The vertical singlet–triplet gap of HPP⁻, by partitioning

HPP⁻ lies in the yz plane, with z pointing from P to P′ and H on the +y side. It has P–H = 1.50 Å, P–P′ = 2.02 Å and ∠HPP′ = 108°. Ĥ is the Coulomb Hamiltonian of 12 electrons (20 more are frozen) in 9 orbitals: 9a′² 10a′² 11a′² 12a′² 3a″² 13a′² of Hartree–Fock (RHF) in aug-cc-pVDZ, and the 3 virtual combinations closest to the STO-3G space. Its rounded integrals define a finite-basis problem, not the continuum one. Energies are in mEh, with totals counted from E(RHF) = −682.044 Eh. The Fock levels are 9a′ −664 (54% on P), 10a′ −448 (45% on P′), 11a′ −263 (44% on P), 12a′ −174 (54% on P), 3a″ −137 (62% on P), 13a′ −68 (82% on P′), 4a″ 335 (62% on P′), 14a′ 592 (53% on P) and 15a′ 622 (52% on P). Percentages are uncertified weights of orbitals on atoms and, below, of vectors in excitations i → a of the RHF determinant (only the largest are listed). The active orbitals are then relaxed to minimize the mean energy of the two states below (CASSCF), and keep their names.

Bound G = E(triplet) − E(singlet) between the lowest states of each spin in these orbitals (labels in Cs), from growing sets of perturbatively selected configurations. Bounds are rounded outwards. Widths are taken from the printed bounds; other table entries, intermediate steps and diagnostics use unrounded values.

As an exception, the bounds on G come from the printed bounds on the two energies. The Ritz bound U is rounded up.

Each set starts from the heaviest configuration in its spin's lowest state, as found by an untimed diagonalization. The kept configurations give a Ritz bound U, with residual r. Replacing Ĥ's block among the others by anything smaller gives a lower bound, as a small Schur complement. Two choices are a flat floor q, and a scaled diagonal U + κ(D − U), with D each configuration's mean energy. The best q and κ are found from that whole block, and proved by Cholesky factorizations. For small r, the scaled bound is usually about U − e₂/κ, where e₂ = Σr²/(D − U) is the second-order correction.

The singlet (1316 ¹A′ states) starts from RHF's occupations. Its largest second-order terms are 19.3 (3a″² → 4a″²), 11.3 (12a′ 3a″ → 4a″ 15a′) and 4.18 (12a′ 3a″ → 4a″ 14a′). With a residual norm of 251.06 and q = 61, the flat bound is 31.82 − √(29.18² + 251.06²) ≈ −221.0.
kept | ms | U | ‖r‖ | q | flat bound | e₂ | κ | scaled bound | state that limits κ
1 | 1300 | 2.7 | 251 | 61 | −221.0 | 85.6 | 0.30 | −153.9 | 82% 13a′² → 4a″²
7 | 1400 | −23.7 | 206 | 128 | −169.5 | 40.5 | 0.42 | −105.4 | 63% 3a″ → 4a″
25 | 1200 | −39.9 | 165 | 149 | −138.0 | 22.4 | 0.52 | −80.9 | 68% 12a′ 13a′ → 4a″²
87 | 1100 | −59.5 | 82.5 | 267 | −86.5 | 4.65 | 0.61 | −68.0 | 46% 11a′ 13a′ → 4a″²
242 | 1300 | −62.9 | 45.9 | 285 | −70.3 | 1.17 | 0.65 | −64.9 | 16% 12a′ 13a′² → 4a″² 14a′
593 | 2500 | −63.96 | 19.4 | 307 | −65.22 | 0.184 | 0.70 | −64.24 | 33% 12a′ 13a′² → 4a″² 14a′
With 242 kept, the scaled bound is 0.75 under the uncertified −64.147, and the flat one 6.2. Plain U − e₂ is no bound: with 25 kept it gives −62.3, above that −64.147.

The triplet (1722 ³A″ states) starts from 13a′ → 4a″. Its largest second-order terms are 5.96 (12a′ 3a″ 13a′ → 4a″² 15a′), 3.30 (11a′² 13a′ → 4a″ 14a′²) and 3.26 (11a′ 12a′ → 4a″ 15a′). With a residual norm of 225.81 and q = 57, the flat bound is 35.82 − √(21.18² + 225.81²) ≈ −191.0.
kept | ms | U | ‖r‖ | q | flat bound | e₂ | κ | scaled bound | state that limits κ
1 | 3300 | 14.7 | 226 | 57 | −191.0 | 63.2 | 0.26 | −123.7 | 84% 12a′ → 4a″
6 | 2900 | 5.5 | 207 | 59 | −179.9 | 46.5 | 0.30 | −104.4 | 81% 12a′ → 4a″
28 | 3000 | −10.4 | 172 | 69 | −150.5 | 26.7 | 0.39 | −71.5 | 85% 12a′ → 4a″
107 | 3100 | −27.7 | 107 | 291 | −64.4 | 8.90 | 0.64 | −42.2 | 28% 3a″ → 14a′
305 | 2700 | −35.6 | 48.9 | 306 | −44.3 | 1.43 | 0.69 | −37.9 | 48% 3a″ → 15a′
775 | 4800 | −36.82 | 22.5 | 522 | −37.80 | 0.253 | 0.73 | −37.18 | 16% 12a′ 3a″ → 14a′ 15a′
With 305 kept, the scaled bound is 0.83 under the uncertified −37.073, and the flat one 7.2. Plain U − e₂ is no bound: with 107 kept it gives −36.60, above that −37.073. Ignoring the signs outside the kept 305, as Gershgorin's discs do, would cut κ from 0.69 to −0.64.

Factorizations show that no other symmetry of either spin in this space falls below its bound. Row by row, with the better lower bound, G lies in [−126.4, 168.6], [−80.7, 110.9], [−31.6, 70.5], [17.3, 40.3], [25.0, 29.3] and [26.78, 27.42]. The last is [0.728, 0.747] eV, with a width of 2.4% of the uncertified |G| = 27.07 mEh. In this space the singlet is lower, as row 4 is the first to show.

Varying ∠HPP′, with new orbitals and about 45% kept:
∠HPP′ | singlet | energy | triplet | energy | G
90° | ¹A′, 91% RHF's occupations | [−54.12, −53.90] | ³A″, 94% 13a′ → 4a″ | [−35.65, −35.35] | [18.25, 18.77]
108° | ¹A′, 91% RHF's occupations | [−64.24, −63.96] | ³A″, 94% 13a′ → 4a″ | [−37.18, −36.82] | [26.78, 27.42]
130° | ¹A′, 90% RHF's occupations | [−50.31, −49.96] | ³A″, 93% 13a′ → 4a″ | [−25.66, −25.16] | [24.30, 25.15]
150° | ¹A′, 89% RHF's occupations | [−17.37, −16.96] | ³A″, 92% 13a′ → 4a″ | [−6.47, −6.00] | [10.49, 11.37]
170° | ¹A′, 83% RHF's occupations | [28.38, 28.83] | ³A″, 88% 13a′ → 4a″ | [18.34, 18.78] | [−10.49, −9.60]

So G is higher at 108° than at any other value shown, and it has opposite signs at 150° and 170°.